The best shape of cluster for the ionic t–V model on the fluorite net at n = 5/6

Spinless fermions move on an infinite three-dimensional lattice with sites A, B and C in each cell. Each cell's bonds, with the far end's cell offset in brackets, are A–B, A–C, A–C(1,0,0), B–A(1,0,0), A–C(0,1,0), B–A(0,1,0), A–C(0,0,1), B–A(0,0,1). Coordination numbers are 8 for A, and 4 for B and C.

  H = Σ_bonds [−t T_ij + V n_i n_j] + Σ_sites ε n_i,

with T_ij = c†_i c_j + h.c. and n_i = c†_i c_i. Here t = 1 and V = 1; ε = −1 on A; ε = 1 on B and C. There are n = 5/6 fermions per site, or 5/2 per cell, and e is the ground-state energy per site.

Which of these clusters of five sites gives the highest lower bound on e? Sites are named by position, so B100 is site B of cell (1,0,0).
  (a) A001 B001 A010 B010 A011
  (b) A000 B000 A001 A010 C100
  (c) A000 B000 A001 C010 C100
  (d) A000 B000 A001 C010 C011
  (e) A000 B000 A001 A010 A100
  (f) B000 A001 B001 C011 C101
  (g) A000 B000 A001 C001 C010
  (h) A000 B000 A001 C001 A010

Bounds are rounded outwards (lower ones down, upper ones up). Gaps come from the printed numbers.

Averaging a ground state over the lattice's symmetries keeps its energy and gives equivalent terms equal means. The equivalent sites are B ~ C. So if a cluster operator h has the same total coefficient, for each type of term, as one cell of H − μ Σ n_i, then 3e − 2.5μ = ⟨h⟩, which is at least the lowest level λ of h over all sectors of particle number. Each bound has its own best μ, and a cluster's means refer to a mixture of the lowest states of h with the right density. A cell has eight bonds, so with the sites numbered as listed, equal weights are:
cluster | bonds | shape | weight of a bond | of a site (A, B)
(a) | 12 25 34 45 | path | 2 | 1/3, 1
(b) | 12 15 23 24 | tree | 2 | 1/3, 1
(c) | 12 14 15 23 | tree | 2 | 1/2, 2/3
(d) | 12 14 23 35 | path | 2 | 1/2, 2/3
(e) | 12 23 24 25 | star | 2 | 1/4, 2
(f) | 12 23 24 25 | star | 2 | 1, 1/2
(g) | 12 14 15 23 34 | 4-ring, one dangling site | 8/5 | 1/2, 2/3
(h) | 12 14 23 25 34 | 4-ring, one dangling site | 8/5 | 1/3, 1

Upper bounds come from trial states. Uncorrelated sites, filled at random so as to minimize just the on-site terms, have energy 13/6. A Hartree–Fock state with about equal densities on equivalent sites gives e ≤ 1.4310. Separate rods holding 3/4 of the bonds, in matrix-product states of bond dimension 50, give e ≤ 1.5030. A gap is the distance from a lower bound to 1.4310, relative to the energy 13/6 − 1.4310 ≈ 0.7357 gained over the uncorrelated sites.

Each bound is at its best μ. N lists the particle numbers in one optimal mixture, with uncertified probabilities.
cluster | equal weights | optimized weights | gap | N | seconds
(a) | 0.7594 | 1.0557 | 51% | 3 (0.03), 4 (0.97) | 0.1
(b) | 0.6332 | 1.0571 | 51% | 4 | <0.1
(c) | 0.5117 | 1.0425 | 53% | 4 (0.90), 5 (0.10) | <0.1
(d) | 0.8929 | 1.0425 | 53% | 4 (0.90), 5 (0.10) | <0.1
(e) | 1.0906 | 1.0906 | 46% | 4 | <0.1
(f) | 1.0425 | 1.0425 | 53% | 4 (0.71), 5 (0.29) | <0.1
(g) | 0.8894 | 1.0425 | 53% | 4 (0.90), 5 (0.10) | <0.1
(h) | 0.8921 | 1.0571 | 51% | 4 | <0.1

Cluster (e) is best either way. More bonds do not settle it: (g) has 5, against 4 in (e). Reweighting helps (c) most, by 0.5308.

The weights of (g), at μ = 11.74, round to
  h = −1.86(T_12 + T_14)/2 − 2.61 T_15 − 3.53(T_23 + T_34)/2 + 2.08(n_1 n_2 + n_1 n_4)/2 + 2.18 n_1 n_5 + 3.74(n_2 n_3 + n_3 n_4)/2 − 6.91 n_1 − 5.83 n_3 − 14.9(n_2 + n_4)/2 − 6.58 n_5.
With 0, 1, 2, … fermions the lowest levels are about 0.00, −10.16, −18.43, −24.89, −26.223, −26.220. The proved minimum gives e ≥ [−26.2226 + 11.74 × 2.5]/3 ≥ 1.0424. A separate certificate, not shown, has less rounded coefficients, and its own minimum over all particle numbers gives 1.0425.

The weights of (b), at μ = 9.66, round to
  h = −2.08 T_12 − 2.83 T_15 − 3.09(T_23 + T_24)/2 − 0.93 n_1 n_2 + 3.64 n_1 n_5 + 5.29(n_2 n_3 + n_2 n_4)/2 − 5.18 n_1 − 5.48(n_3 + n_4)/2 − 10.67 n_2 − 6.65 n_5.
The levels are about 0.00, −12.00, −20.63, −20.968, −20.978, −19.98. The proved minimum gives e ≥ [−20.9785 + 9.66 × 2.5]/3 ≥ 1.0571.

For (e) the weights, at μ = 9.38, round to
  h = −8(T_12 + T_23 + T_24 + T_25)/4 + 8(n_1 n_2 + n_2 n_3 + n_2 n_4 + n_2 n_5)/4 − 10.38(n_1 + n_3 + n_4 + n_5)/4 − 16.76 n_2.
The levels are about 0.00, −17.81, −18.55, −19.34, −20.178, −19.14. The proved minimum gives e ≥ [−20.1780 + 9.38 × 2.5]/3 ≥ 1.0906.

The gap 0.3404 of (e) splits among the terms of H by the difference of their uncertified means:
term | coefficient per site | mean in the bound | in the best trial state | part of the gap
T_ij | −8/3 | 0.34993 | 0.20937 | 0.3748
n_i n_j | 8/3 | 0.64286 | 0.60011 | −0.1140
n_i on A | −1/3 | 0.78571 | 0.66660 | 0.0397
n_i on B and C | 2/3 | 0.85714 | 0.91670 | 0.0397
These approximate parts add up to 0.3402.

Two shapes can share H, each adding its own λ. Pairing (e) with (a), (b), (c), (d), (f), (g) or (h) gains nothing at this precision.

Result: 1.0906 ≤ e ≤ 1.4310, a gap of 46%. The lower bound comes from cluster (e), as worked above.

With V tripled, the optimized bounds become (a) 4.1242, (b) 4.1879, (c) 4.0750, (d) 4.0750, (e) 4.2741, (f) 4.0750, (g) 4.0750 and (h) 4.1972, so the lead is unchanged.